First hole band in a continuum model of alternately twisted trilayer WSe₂ at 2°, with a 2 meV bias

Take a moiré period of 9.5 nm and a mass of 0.43 mₑ, rounded so that a wave p = (h, j), in reciprocal vectors 60° apart, costs 52|p|² = 52(h² + hj + j²) meV. Summing over g = (1, 0), (−1, 1), (0, −1), and with illustrative couplings, one valley's holes see −42 Σ cos(g·r + 90°) + 1 in layer 1, −84 Σ cos(g·r − 90°) in layer 2 and −42 Σ cos(g·r + 90°) − 1 in layer 3. Tunnelling out of layer 2 multiplies by −13 Σ exp(iq·r), over q = (−1/3, −1/3), (2/3, −1/3), (−1/3, 2/3). Bloch vector k has p = k + G + K in layers 1 and 3 and k + G − K in layer 2, with K = (1/3, 1/3). G is any reciprocal vector. With bands E₁(k) ≤ E₂(k) ≤ …, bound the first one's width W and the gap Δ = min E₂ − max E₁, and test whether the band is topological.

Bounds not marked as approximate are rounded outwards (lower ones down, upper ones up), scaled squared distances up and margins down. Percentages and bounds on W and Δ come from the printed numbers.

The potential is at least −218.3 and the tunnelling at most 55.2 in norm, so H ≥ 52|p|² − 273.5. Using that on the waves beyond a cutoff, in the Schur complement, gives a lower matrix to set against Ritz's. At Γ and ±K, combine each wave with its turns by 120°, which takes (1, 0) to (−1, 1), and by 240°, weighted by 1, ωᵐ and ω²ᵐ, with ω = exp(2πi/3). H conserves this rotation index m, and the waves with |p|² ≤ 1/3 give these small matrices:

k | m | layer: diagonal entry | size of coupling | lowest level ≤ | with more waves
Γ | 0 | 1: 52/3 + 1 − 42 cos 90° = 55/3; 2: 52/3 − 84 cos 90° = 52/3; 3: 52/3 − 1 − 42 cos 90° = 49/3 | 26, 26 | −19.449 | [−40.989, −40.988]
Γ | 1 | 1: 52/3 + 1 − 42 cos 210° ≈ 54.7064; 2: 52/3 − 84 cos 210° ≈ 90.0795; 3: 52/3 − 1 − 42 cos 210° ≈ 52.7064 | 13, 13 | 45.924 | [−36.684, −36.683]
Γ | 2 | 1: 52/3 + 1 − 42 cos 330° ≈ −18.0397; 2: 52/3 − 84 cos 330° ≈ −55.4128; 3: 52/3 − 1 − 42 cos 330° ≈ −20.0397 | 13, 13 | −63.089 | [−119.993, −119.992]
K | 0 | 1: 52/3 + 1 − 42 cos 90° = 55/3; 2: 0; 3: 52/3 − 1 − 42 cos 90° = 49/3 | 13√3, 13√3 | −24.343 | [−120.141, −120.140]
K | 1 | 1: 52/3 + 1 − 42 cos 330° ≈ −18.0397; 3: 52/3 − 1 − 42 cos 330° ≈ −20.0397 | 0 | −20.039 | [−43.764, −43.763]
K | 2 | 1: 52/3 + 1 − 42 cos 210° ≈ 54.7064; 3: 52/3 − 1 − 42 cos 210° ≈ 52.7064 | 0 | 52.707 | [−35.405, −35.404]
−K | 0 | 1: 1; 2: 52/3 − 84 cos 90° = 52/3; 3: −1 | 13√3, 13√3 | −24.360 | [−50.894, −50.893]
−K | 1 | 2: 52/3 − 84 cos 330° ≈ −55.4128 | – | −55.412 | [−119.975, −119.974]
−K | 2 | 2: 52/3 − 84 cos 210° ≈ 90.0795 | – | 90.080 | [−34.614, −34.613]

In the whole zone |k| ≤ 1/√3, and one lower matrix serves for all levels below −42 if the omitted waves lie higher:

waves | omitted waves at least | upper − lower for E₁ and E₂ at the corners
36 | 52(√(13/3) − 1/√3)² − 273.5 ≈ −156 | no bound
63 | 52(√(19/3) − 1/√3)² − 273.5 ≈ −78 | no bound
108 | 52(√(31/3) − 1/√3)² − 273.5 ≈ 88 | up to about 0.75
162 | 52(√(49/3) − 1/√3)² − 273.5 ≈ 351 | up to about 0.0098
270 | 52(√(76/3) − 1/√3)² − 273.5 ≈ 759 | up to about 1.7×10⁻⁵

The rotations and a mirror with complex conjugation leave 1/6 of the zone, a triangle with corners Γ = (0, 0), K′ = (2/3, −1/3) and K = (1/3, 1/3) (K′ is equivalent to −K). Cut it into cells, and let μ ≤ E₁ be the lower matrix's least eigenvalue. For any point c, μ − 52|k − c|² is concave in k, so its least value at the corners bounds the whole cell. With rounded entries, four triangles give E₁ ≥ −123.384:

corners | μ there | c | 52 × squared distance to c | least difference
Γ, (1/3, −1/6), (1/6, 1/6) | −119.993, −120.002, −120.057 | (0.17, 0) | 1.503, 1.417, 1.417 | −121.496
(1/6, 1/6), (1/3, −1/6), K | −120.057, −120.002, −120.141 | (0.33, 0.09) | 1.042, 3.382, 3.122 | −123.384
(1/3, −1/6), (1/2, 0), K | −120.002, −120.051, −120.141 | (0.33, 0.09) | 3.382, 1.129, 3.122 | −123.384
(1/3, −1/6), K′, (1/2, 0) | −120.002, −119.975, −120.051 | (0.5, −0.16) | 1.505, 1.505, 1.332 | −121.507

From above, freeze each cell's lowest state at its centre. Its energy is convex in k, so the corners prove E₁ ≤ −116.593:

corners | frozen state's energy there
Γ, (1/3, −1/6), (1/6, 1/6) | −118.536, −118.559, −118.592
(1/6, 1/6), (1/3, −1/6), K | −119.582, −116.596, −116.809
(1/3, −1/6), (1/2, 0), K | −116.593, −119.575, −116.812
(1/3, −1/6), K′, (1/2, 0) | −118.554, −118.513, −118.584

E₂ is bounded from below like E₁, after adding to the lower matrix a large multiple of the projector on the centre's lowest state, which has rank one. Conversely, E₁ ≤ −120.14075 at K, E₁ ≥ −119.97444 at K′ and E₂ ≤ −50.89312 at −K, so Δ ≤ 69.08132 and W ≥ 0.16631. The slack is the distance to that, as a share of it. Now bisect the worst cell repeatedly, each half keeping its parent's bound if that is better. Here the corner values and distances aren't rounded.

triangles, at most | min E₁ ≥ | max E₁ ≤ | min E₂ ≥ | W ≤ | slack | time
4 | −123.322 | −116.593 | −51.129 | 6.729 | 3946% | 2.2 s
16 | −120.919 | −119.125 | −50.894 | 1.794 | 979% | 9.4 s
64 | −120.275 | −119.763 | −50.894 | 0.512 | 208% | 26 s
256 | −120.142 | −119.952 | −50.894 | 0.190 | 14% | 89 s
1024 | −120.14076 | −119.97441 | −50.89318 | 0.16635 | 0.024% | 330 s

So 0.16631 ≤ W ≤ 0.16635 and 69.08123 ≤ Δ ≤ 69.08132 meV. The band is isolated, with Δ/W ≥ 415, and has m = 2, 0 and 1 at Γ, K and −K. Up to sign, their sum is the Chern number modulo 3, so that is a multiple of 3, perhaps zero.

As the phase varies from its 90°, these are the lowest state's m and the least margin by which it lies below the next:

phase | Γ | K | −K
10° | 0, by 96 | 0, by 97 | 0, by 97
40° | 0, by 78 | 0, by 81 | 0, by 79
70° | 2, by 15 | 0, by 26 | 1, by 14
100° | 2, by 84 | 0, by 84 | 1, by 79
130° | 2, by 89 | 0, by 88 | 1, by 85
160° | 2, by 65 | 0, by 63 | 1, by 58

So bands 1 and 2 touch at Γ and −K between 40 and 70°.